A lower bound from overlapping impurity models for a ring of 10 sites in the attractive Hubbard model

The 10 sites have one orbital each, and the 10 bonds are 1–2–…–10 and 1–10. The Hamiltonian is H = −t Σ hᵢⱼ + U Σ nᵢ↑nᵢ↓, where hᵢⱼ = Σσ (c†ᵢσ cⱼσ + h.c.) hops along a bond. Here t = 1 and U = −3, so energies are in units of t.

We bound E₀, the lowest energy of this finite lattice model with nine electrons, by writing H as small impurity models plus free electrons.

Bounds are rounded outwards (lower ones down, upper ones up). Gaps and their percentages come from the printed numbers.

The one-electron levels are ±2, ±1.618 (twice) and ±0.618 (twice), so nine free electrons leave an open shell, with three in the two orbitals at −0.618. The best determinant found gives −18.546 and a Lanczos vector of spin 1/2 over 52,920 determinants gives E₀ ≤ −19.782. The difference, 1.236, serves as the correlation energy.

Let P be the spin-summed density matrix of free electrons at a temperature τ. For τ = 1, the best of seven tried for single sites, the chemical potential is −0.30 and the occupations, each rounded from its full value, are 1.69, 1.58 (×2), 1.16 (×2), 0.57 (×2), 0.26 (×2) and 0.18. In P, site i is tied to just one other orbital, its bath fᵢ ∝ Σ Pᵢⱼcⱼ over j ≠ i. Since −3n↑n↓ = −1.5(n − 1)² − 1.5(n − 1), we take from H, for each site, the two-orbital piece −1.5(nᵢ − 1)² − vΣσ(c†ᵢσfᵢσ + h.c.) + a(nᵢ − 1) + b(Σσ f†ᵢσfᵢσ − 1), with fᵢ normalized. What remains has no interaction, and the lowest energies of all the parts add up to a lower bound, although the fᵢ overlap. A piece's lowest energy is taken over all electron numbers. Below, fᵢ is row i of 100P, rounded and without its smallest entries, for the first of the equivalent sites; v, a and b are tuned; and the slack is the piece's mean in the symmetry-averaged trial state less its bound.

sites | fᵢ ∝ | v | a | b | energy ≥ | slack
1, 2, 3, 4, 5, 6, 7, 8, 9, 10 | 40c₂ + 40c₁₀ − 3c₄ − 3c₈ + 2c₃ + 2c₉ | 0.58 | 0.33 | 0.3 | −2.1325 | 0.148

The 10 pieces add up to at least −21.325. H's one-body matrix less theirs has eigenvalues e = −1.303, −0.991 (twice), −0.482 (twice), −0.475 (twice), −0.443 (twice) and −0.215, and the remainder is Σ e(n − 1) over those orbitals, plus (U/2)(9 − 10) = 1.5. With 9 electrons Σ e(n − 1) is at least −1.716, so E₀ ≥ 1.5 − 1.716 − 21.325 = −21.541. The 10 pieces' slacks add up to 1.480, which is 84% of the 1.759 between this and the upper bound.

With P unrounded, τ sets how far the baths reach. A piece can also be a bond with its baths (orthogonalized to it and each other), any one-body terms and tuned shares of U. Each bound is found and verified in about 0.04 s for sites and 0.07 s for bonds, and gaps are shares of the correlation energy.

τ | neighbours' share of Σ Pᵢⱼ², i ≠ j | E₀ ≥ from 10 sites | gap | E₀ ≥ from 10 bonds | gap
0.1 | 90% | −21.992 | 179% | −21.361 | 128%
0.2 | 91% | −21.978 | 178% | −21.345 | 126%
0.3 | 92% | −21.899 | 171% | −21.247 | 119%
0.5 | 96% | −21.697 | 155% | −20.985 | 97%
0.7 | 98% | −21.590 | 146% | −20.824 | 84%
1 | 99% | −21.537 | 142% | −20.793 | 82%
2 | 99.9% | −21.614 | 148% | −20.904 | 91%

At τ = 1, the 10 connected triples with their baths (up to six orbitals, 4.5 s) give E₀ ≥ −20.577, a gap of 64%. Without baths, the bounds and gaps are −25.827 (489%) for sites, −23.996 (341%) for bonds, −21.674 (153%) for triples and −20.934 (93%) for connected sets of four. At best, −20.577 ≤ E₀ ≤ −19.782. At other U, the best of those temperatures give:

U | best determinant | E₀ ≤ | τ | E₀ ≥ from sites | gap | τ | E₀ ≥ from bonds | gap
−0.5 | −13.3280 | −13.3674 | 0.1 | −13.6850 | 806% | 0.1 | −13.5874 | 558%
−1 | −14.334 | −14.491 | 0.1 | −15.081 | 376% | 0.3 | −14.920 | 273%
−2 | −16.366 | −16.982 | 0.5 | −18.238 | 204% | 0.7 | −17.742 | 123%
−4 | −21.336 | −22.853 | 1 | −25.072 | 146% | 1 | −24.104 | 82%
−8 | −35.416 | −36.803 | 2 | −40.499 | 266% | 2 | −39.520 | 196%